Density-matrix bounds for singlet difluorocarbene (CF₂) as the orbital space grows

The model geometry, chosen for the singlet, is C2v, with these bond lengths in Å: each C–F 1.29. Angle: F1–C–F2 105°. H(M) is the Coulomb Hamiltonian of 6 electrons in the 3 highest filled orbitals of restricted Hartree–Fock/cc-pVTZ and the first M − 3 of their MP2 natural virtual orbitals, with 9 inner orbitals (5 a₁, 1 b₁, 3 b₂) kept full. This finite model is defined by its integrals in double precision, and its lower bounds say nothing about the continuum.

Orbitals (C2v labels; main atomic weights; outer means beyond the valence shells):
1 (a₂): nonbonding π; F 2p 100%
2 (b₂): nonbonding; F 2p 100%
3 (a₁): on C; C 2s 40%, C 2p 39%
4 (b₁): π*(C–F); C 2p 78%, F 2p 12%, non-valence 10%
5 (b₂): σ*(C–F); C 2p 66%, F 2p 15%, non-valence 12%
6 (a₁): partly outer F p
7 (a₁), 8 (b₁): outer
9 (a₂), 10 (b₂): outer F p
11 (a₁): outer
12 (b₂), 13 (a₂), 14 (a₁), 15 (b₁): outer F d

E(M) is its lowest singlet eigenvalue, in millihartree (mEh) from the Hartree–Fock determinant Φ, at −236.7556 hartree. How tight are the lower bounds at M = 4, 5, 6, 8, 10, 12 and 15, and does a bound for one space hold in the next?

Energy bounds are rounded outwards (lower ones down, upper ones up), and the tabulated MP2, CCSD and CCSD(T) energies towards E. The gaps and percentages that follow come from the printed numbers, and are rounded up where marked ≤.

⟨H⟩ is linear in the one- and two-electron density matrices (the moments), so its minimum under conditions that every state obeys is a lower bound, here certified in interval arithmetic. The minimizing moments are called the optimum. With annihilators a, occupations n = a†a and their total N, ⟨B†B⟩ ≥ 0 for any linear combination B of monomials aa (D), a†a† (Q) or a†a (G). For aaa (T1) or a†aa (T2), the three-electron terms cancel in ⟨B†B + BB†⟩ ≥ 0. The moments are spin-invariant, and obey the sum rules ⟨X(N − 6)⟩ = ⟨XS_z⟩ = 0 for X = 1 or a†a.

The MP2 occupations of orbitals 4 to 15 are 0.014, 0.0083, 0.0077, 0.0041, 0.0034, 0.0023, 0.0021, 0.0020, 0.0010, 0.00097, 0.00082, 0.00081. Full CI gives the trial states Ψ, which are numerically exact.
M | determinants | totally symmetric singlet functions | distinct moments | E ≤
4 | C(4,3)² = 16 | 4 | 32 | −9.0684
5 | C(5,3)² = 100 | 17 | 64 | −20.0187
6 | C(6,3)² = 400 | 52 | 117 | −36.3741
8 | C(8,3)² = 3,136 | 318 | 319 | −56.0833
10 | C(10,3)² = 14,400 | 1,280 | 719 | −65.6769
12 | C(12,3)² = 48,400 | 4,022 | 1,446 | −71.5876
15 | C(15,3)² = 207,025 | 16,093 | 3,375 | −80.75

Lower bounds, each with its gap over the correlation energy −E(M) and its seconds (– was not run):
M | DQ | DQG | DQG+T1 | DQG+T1+T2
4 | −9.0685 (≤ 0.0012%, 0.01) | −9.0685 (≤ 0.0012%, 0.02) | −9.0685 (≤ 0.0012%, 0.02) | −9.0685 (≤ 0.0012%, 0.03)
5 | −49.4 (147%, 0.01) | −20.235 (1.1%, 0.03) | −20.0747 (0.28%, 0.04) | −20.0190 (0.0015%, 0.1)
6 | −170.4 (368%, 0.03) | −38.111 (4.8%, 0.04) | −36.667 (0.81%, 0.06) | −36.4072 (0.091%, 0.2)
8 | −217.8 (288%, 0.05) | −57.587 (2.7%, 0.1) | −56.808 (1.3%, 0.2) | −56.1400 (0.10%, 1.9)
10 | −258.4 (293%, 0.2) | −68.55 (4.4%, 0.4) | −67.642 (3.0%, 1.0) | −65.7541 (0.12%, 8.6)
12 | −283 (295%, 1.3) | −75.78 (5.9%, 1.9) | −75.13 (4.9%, 5.4) | −71.6657 (0.11%, 49)
15 | −320 (296%, 13) | −86.02 (6.5%, 15) | −85.41 (5.8%, 42) | –
At M = 4 there are only two holes, for which Q is exact.

At M = 5 (moments are uncertified), the DQG optimum violates T1, for example on orbitals 1 [nonbonding π], 3 [on C], 4 [π*(C–F)] and 5 [σ*(C–F)]. Take B₁ = a₅↓a₅↑a₄↑, B₂ = a₄↑a₃↓a₃↑ and B₃ = a₄↑a₁↓a₁↑ (braces are anticommutators).
rounded mean of | Ψ | DQG
{B₁†, B₁} = n₄↑n₅↑n₅↓ + (1−n₄↑)(1−n₅↑)(1−n₅↓) = 1 − n₄↑ − n₅↑ − n₅↓ + n₄↑n₅↑ + n₄↑n₅↓ + n₅↑n₅↓ | 0.98460 | 0.98517
{B₂†, B₂} = n₃↑n₃↓n₄↑ + (1−n₃↑)(1−n₃↓)(1−n₄↑) | 0.00735 | 0.00730
{B₃†, B₃} = n₁↑n₁↓n₄↑ + (1−n₁↑)(1−n₁↓)(1−n₄↑) | 0.00527 | 0.00491
{B₁†, B₂} = [n₄↑ + (1−n₄↑)]a†₅↑a†₅↓a₃↓a₃↑ = a†₅↑a†₅↓a₃↓a₃↑ | −0.06925 | −0.07130
{B₁†, B₃} = [n₄↑ + (1−n₄↑)]a†₅↑a†₅↓a₁↓a₁↑ = a†₅↑a†₅↓a₁↓a₁↑ | −0.00408 | −0.00179
{B₂†, B₃} = [n₄↑ + (1−n₄↑)]a†₃↑a†₃↓a₁↓a₁↑ = a†₃↑a†₃↓a₁↓a₁↑ | 0.00388 | 0.00390
For B = B₁ + 12B₂ − 8B₃, the last column gives ⟨B†B + BB†⟩ = 0.98517 + 144×0.00730 + 64×0.00491 − 24×0.07130 + 16×0.00179 − 192×0.00390 = −0.08075, against 0.03860 in Ψ. Alone, this 3×3 block gives E ≥ −20.1898, closing 21% of the gap.

At M = 5, the DQG optimum violates T2, for example on orbitals 1 [nonbonding π], 3 [on C] and 5 [σ*(C–F)]. Take B₁ = a†₅↓a₃↑a₁↑, B₂ = a†₃↓a₅↑a₁↑ and B₃ = a†₁↓a₅↑a₃↑.
rounded mean of | Ψ | DQG
{B₁†, B₁} = n₁↑n₃↑(1−n₅↓) + (1−n₁↑)(1−n₃↑)n₅↓ = n₅↓ + n₁↑n₃↑ − n₁↑n₅↓ − n₃↑n₅↓ | 0.98462 | 0.98513
{B₂†, B₂} = n₁↑(1−n₃↓)n₅↑ + (1−n₁↑)n₃↓(1−n₅↑) | 0.00734 | 0.00734
{B₃†, B₃} = (1−n₁↓)n₃↑n₅↑ + n₁↓(1−n₃↑)(1−n₅↑) | 0.00526 | 0.00486
{B₁†, B₂} = −[n₁↑ + (1−n₁↑)]a†₃↑a†₃↓a₅↓a₅↑ = −a†₃↑a†₃↓a₅↓a₅↑ | 0.06925 | 0.07130
{B₁†, B₃} = [n₃↑ + (1−n₃↑)]a†₁↑a†₁↓a₅↓a₅↑ = a†₁↑a†₁↓a₅↓a₅↑ | −0.00408 | −0.00179
{B₂†, B₃} = −[n₅↑ + (1−n₅↑)]a†₁↑a†₁↓a₃↓a₃↑ = −a†₁↑a†₁↓a₃↓a₃↑ | −0.00388 | −0.00390
For B = B₁ − 12B₂ − 8B₃, the last column gives ⟨B†B + BB†⟩ = 0.98513 + 144×0.00734 + 64×0.00486 − 24×0.07130 + 16×0.00179 − 192×0.00390 = −0.07823, against 0.03654 in Ψ. Alone, this 3×3 block gives E ≥ −20.1929, closing 19% of the gap.

At M = 6, the DQG optimum violates T1, for example on orbitals 3 [on C], 4 [π*(C–F)] and 5 [σ*(C–F)]. For B = a₅↑a₄↓a₃↑, {B†, B} = n₃↑n₄↓n₅↑ + (1−n₃↑)(1−n₄↓)(1−n₅↑) = 1 − n₃↑ − n₄↓ − n₅↑ + n₃↑n₄↓ + n₃↑n₅↑ + n₄↓n₅↑ has the rounded mean 0.0000 in Ψ, but −0.0010 in that optimum. Alone, this inequality gives E ≥ −37.634, closing 27% of the gap.

At M = 6, the DQG optimum violates T2, for example on orbitals 2 [nonbonding], 3 [on C], 5 [σ*(C–F)] and 6 [partly outer F p]. Take B₁ = a†₃↓a₅↑a₂↓ and B₂ = a†₃↓a₆↓a₃↑.
rounded mean of | Ψ | DQG
{B₁†, B₁} = n₂↓(1−n₃↓)n₅↑ + (1−n₂↓)n₃↓(1−n₅↑) = n₃↓ − n₂↓n₃↓ + n₂↓n₅↑ − n₃↓n₅↑ | 0.0082 | 0.0065
{B₂†, B₂} = n₃↑(1−n₃↓)n₆↓ + (1−n₃↑)n₃↓(1−n₆↓) | 0.0016 | 0.0003
{B₁†, B₂} = [(1−n₃↓) + n₃↓]a†₂↓a†₅↑a₆↓a₃↑ = a†₂↓a†₅↑a₆↓a₃↑ | 0.0032 | 0.0031
In the last column the cross term's size exceeds the Cauchy–Schwarz limit √(0.0065×0.0003) = 0.0014. For B = B₁ − 2B₂, ⟨B†B + BB†⟩ = 0.0065 + 4×0.0003 − 4×0.0031 = −0.0047, against 0.0018 in Ψ. Alone, this 2×2 block gives E ≥ −38.043, closing 3.9% of the gap.

The best bounds enclose the fall in E at each step. The last two columns name the first trial state that lies below the smaller space's lower bound.
step | at least | at most | undercuts DQG | undercuts DQ
4 → 5 | −9.0685 − (−20.0187) = 10.9502 | −9.0684 − (−20.0190) = 10.9506 | M = 5 | M = 5
5 → 6 | −20.0190 − (−36.3741) = 16.3551 | −20.0187 − (−36.4072) = 16.3885 | M = 6 | M = 8
6 → 8 | −36.4072 − (−56.0833) = 19.6761 | −36.3741 − (−56.1400) = 19.7659 | M = 8 | none here
8 → 10 | −56.1400 − (−65.6769) = 9.5369 | −56.0833 − (−65.7541) = 9.6708 | M = 10 | none here
10 → 12 | −65.7541 − (−71.5876) = 5.8335 | −65.6769 − (−71.6657) = 5.9888 | M = 12 | none here
12 → 15 | −71.6657 − (−80.75) = 9.0843 | −71.5876 − (−85.41) = 13.8224 | M = 15 | none here
So a bound does not carry over: the best one for M = 4, 5, 6, 8, 10 or 12 is provably false in the next space.

Floating-point approximations, and the side of E(M) on which the bounds put them:
M | MP2 | CCSD | CCSD(T)
4 | −5.9 above | −9.0685 undecided | −9.0685 undecided
5 | −14.1 above | −19.990 above | −20.0039 above
6 | −30.0 above | −36.295 above | −36.326 above
8 | −44.4 above | −55.937 above | −56.020 above
10 | −53.2 above | −65.07 above | −65.629 above
12 | −58.9 above | −70.79 above | −71.545 above
15 | −67.8 above | −79.84 above | −80.72 above
With all 78 virtual orbitals, MP2 gives −98.9.